Bosons with frustrated hopping on the cross-linked ladder at fixed chemical potential: moment bootstrap

Each site of the infinite cross-linked ladder (two legs, with both diagonals in every square) holds any number of bosons, n = b†b. A site has 2 leg bonds, 1 rung bond and 2 diagonal bonds.
H = Σ_leg (b_i†b_j + h.c.) + Σ_rung (b_i†b_j + h.c.) + Σ_diagonal (b_i†b_j + h.c.) + 4 Σ n_i(n_i − 1).
Bound e, the lowest energy per site over all particle numbers.

Bounds and proved ranges are rounded outwards (lower ends down, upper ends up). Gaps come from the rounded bounds.

For a first lower bound, dropping (b_i + b_j)†(b_i + b_j) ≥ 0 from every bond leaves 4n(n − 1) − 5n on each site. For n = 0, 1, 2, … this convex function starts 0, −5, −2, 9, so e ≥ −5.

Trial states give the upper bounds −1.113 from a mean-field product with ⟨n⟩ = 0.68 and |⟨b⟩| = 0.72; −1.172 from a product of clusters of 4 sites; −1.181, −1.234, −1.245 and −1.245 from matrix-product states of bond dimension 2, 4, 8 and 12.

The bootstrap works with the moments of a large periodic lattice's ground state, which stays a ground state when averaged over the space group, complex conjugation and the global phase. Let 1 be a neighbour of site 0 across a leg bond, 2 be a neighbour across a rung bond and 3 be a neighbour across a diagonal bond, and average over the choices. Then
e = 4⟨b†²b²⟩ + 2⟨b₀†b₁⟩ + ⟨b₀†b₂⟩ + 2⟨b₀†b₃⟩.
Minimizing this under constraints that the ground state obeys gives a lower bound. For any operators O, the matrix ⟨O†O′⟩ is positive (positivity), and ⟨[H, O]⟩ = 0 (stationarity). As no O can lower the energy, the matrix G(O, O′) = ½⟨O†[H, O′] + O′†[H, O]⟩ is positive too (stability). For example,
G(b, b) = −8⟨b†²b²⟩ − 2⟨b₀†b₁⟩ − ⟨b₀†b₂⟩ − 2⟨b₀†b₃⟩
G(b†, b†) = 16⟨n⟩ + 8⟨b†²b²⟩ + 2⟨b₀†b₁⟩ + ⟨b₀†b₂⟩ + 2⟨b₀†b₃⟩
G(n, n) = −2⟨b₀†b₁⟩ − ⟨b₀†b₂⟩ − 2⟨b₀†b₃⟩
G(b², b²) = −8⟨b†²b²⟩ − 16⟨b†³b³⟩ − 4⟨b₀†²b₀b₁⟩ − 2⟨b₀†²b₀b₂⟩ − 4⟨b₀†²b₀b₃⟩
G(b†b², b†b²) = −8⟨b†²b²⟩ − 24⟨b†³b³⟩ − 8⟨b†⁴b⁴⟩ − 4⟨b₀†²b₀b₁⟩ − 2⟨b₀†²b₀b₂⟩ − 4⟨b₀†²b₀b₃⟩ − 2⟨b₀†³b₀²b₁⟩ − ⟨b₀†³b₀²b₂⟩ − 2⟨b₀†³b₀²b₃⟩
G(b†², b†²) = 16 + 128⟨n⟩ + 104⟨b†²b²⟩ + 16⟨b†³b³⟩ + 8⟨b₀†b₁⟩ + 4⟨b₀†b₂⟩ + 8⟨b₀†b₃⟩ + 4⟨b₀†²b₀b₁⟩ + 2⟨b₀†²b₀b₂⟩ + 4⟨b₀†²b₀b₃⟩
G(b, b†b²) = −8⟨b†²b²⟩ − 8⟨b†³b³⟩ − 2⟨b₀†²b₀b₁⟩ − ⟨b₀†²b₀b₂⟩ − 2⟨b₀†²b₀b₃⟩

The first rung is positivity for the operators 1, b₀², b₀³, and b, b† and n on site 0 and its 5 neighbours. Later rungs add stationarity and stability, which grow with the moments in use, and these groups of operators with their adjoints (not counting any that the first rung has):
hops (10 operators): b_i†b_j, n_j on bonds at site 0
far (48 operators): b within seven steps
cubics (52 operators): b_i, n_i b_i, n_i b_j, b_i†b_j² on the hops' bonds
pairs (21 operators): b_i², b_i b_j there
quartics (31 operators): b_i†²b_i², b_i†²b_i b_j, n_i n_j there
integers: ⟨O†(n₀ − m)(n₀ − m − 1)O′⟩ is positive, for m = 0…3 and O of degree 2 or less
Each dual certificate is checked in interval arithmetic. Its residual is controlled by a priori bounds ⟨b†ᵏbᵏ⟩ ≤ 1.7, 1.1, 1.1, 1.2, … for k = 1, 2, …, which follow from G(bᵏ, bᵏ) ≥ 0.

Each row keeps the earlier constraints. Where there was a choice, the first column shows the gap that each candidate would leave, and the best was taken. Gaps to −1.245 are relative to the size of the best trial state's hopping energy, which is 1.67.
gap if added | added | moments | largest matrix | e ≥ | gap | seconds (other candidates excluded)
– | first rung | 13 | 7 | −3.001 | 105% | 0.02
– | stationarity and stability | 20 | 7 | −3.001 | 105% | 0.02
hops 29%, far 105%, cubics 13%, pairs 105%, quartics 104%, integers 105%* | cubics | 134 | 32 | −1.466 | 13% | 0.09
hops 12%, far 10%, pairs 12%, quartics 12%, integers 10% | integers | 233 | 32 | −1.417 | 10% | 0.2
hops 9.7%, far 7.0%, pairs 10%, quartics 10% | far | 551 | 56 | −1.362 | 7.0% | 1
hops 6.9%, pairs 6.6%, quartics 6.5% | quartics | 623 | 56 | −1.354 | 6.5% | 1
hops 5.4%, pairs 6.3% | hops | 1522 | 56 | −1.335 | 5.4% | 9
– | pairs | 1522 | 56 | −1.335 | 5.4% | 9
The last rung has 225 stationarity equations. Its gap is 19% without stability, 8.6% without cubics, 8.2% without far, 6.6% without quartics, 6.3% without hops, 6.0% without integers, 5.6% without stationarity and still 5.4% without pairs. An asterisk means that the solver stalled short of the optimum, and the entry is the best that was certified with those constraints or some of them.

Some optimal moments of the first and last rungs follow. They are uncertified, and quantities at an optimum use their unrounded values. Extremizing a moment on the last rung, with the energy held below the best trial state's, proves a range for it. A dash marks a first-rung moment that isn't in e, or a range that wasn't calculated.
moment | first rung | last rung | proved range
⟨n⟩ | 1.00 | 0.74 | 0.63 to 0.86
⟨b†²b²⟩ | 0.000 | 0.100 | 0.057 to 0.142
⟨b₀†b₁⟩ | −1.00 | −0.55 | −0.62 to −0.40
⟨b₀†b₂⟩ | 1.000 | 0.476 | –
⟨b₀†b₃⟩ | −1.000 | −0.553 | –
⟨n₀n₁⟩ | – | 0.485 | –
⟨b†³b³⟩ | – | 0.006 | –
At the last optimum, G(b, b†b²)² ≤ G(b, b) G(b†b², b†b²) reads 0.271² ≤ 0.932 × 0.265. The density is strictly between 0 and 1, which excludes a Mott insulator of integer filling. In all, −1.335 ≤ e ≤ −1.245. Fitted to the last rung's moments, the operator A ≈ b₀ + 1.54n₀b₀ + 0.59 Σ_leg b_j + 0.88 Σ_rung b_j + 0.59 Σ_diagonal b_j + 0.034n₀ Σ_leg b_j + 0.037n₀ Σ_rung b_j + 0.034n₀ Σ_diagonal b_j + 0.22 Σ_leg n_j b_j + 1.01 Σ_rung n_j b_j + 0.22 Σ_diagonal n_j b_j has ⟨A†A⟩ = 0.0023 before rounding, against 0.74 for its first term alone, so its square is a nearly tight constraint.

With stationarity, stability, cubics, integers and far added, at other chemical potentials:
coefficient of Σ n | e ≥ | trial state's e | ⟨n⟩
−2 | −3.20 | −2.96 | 0.88 to 1.16
−4 | −5.55 | −5.13 | 1.06 to 1.43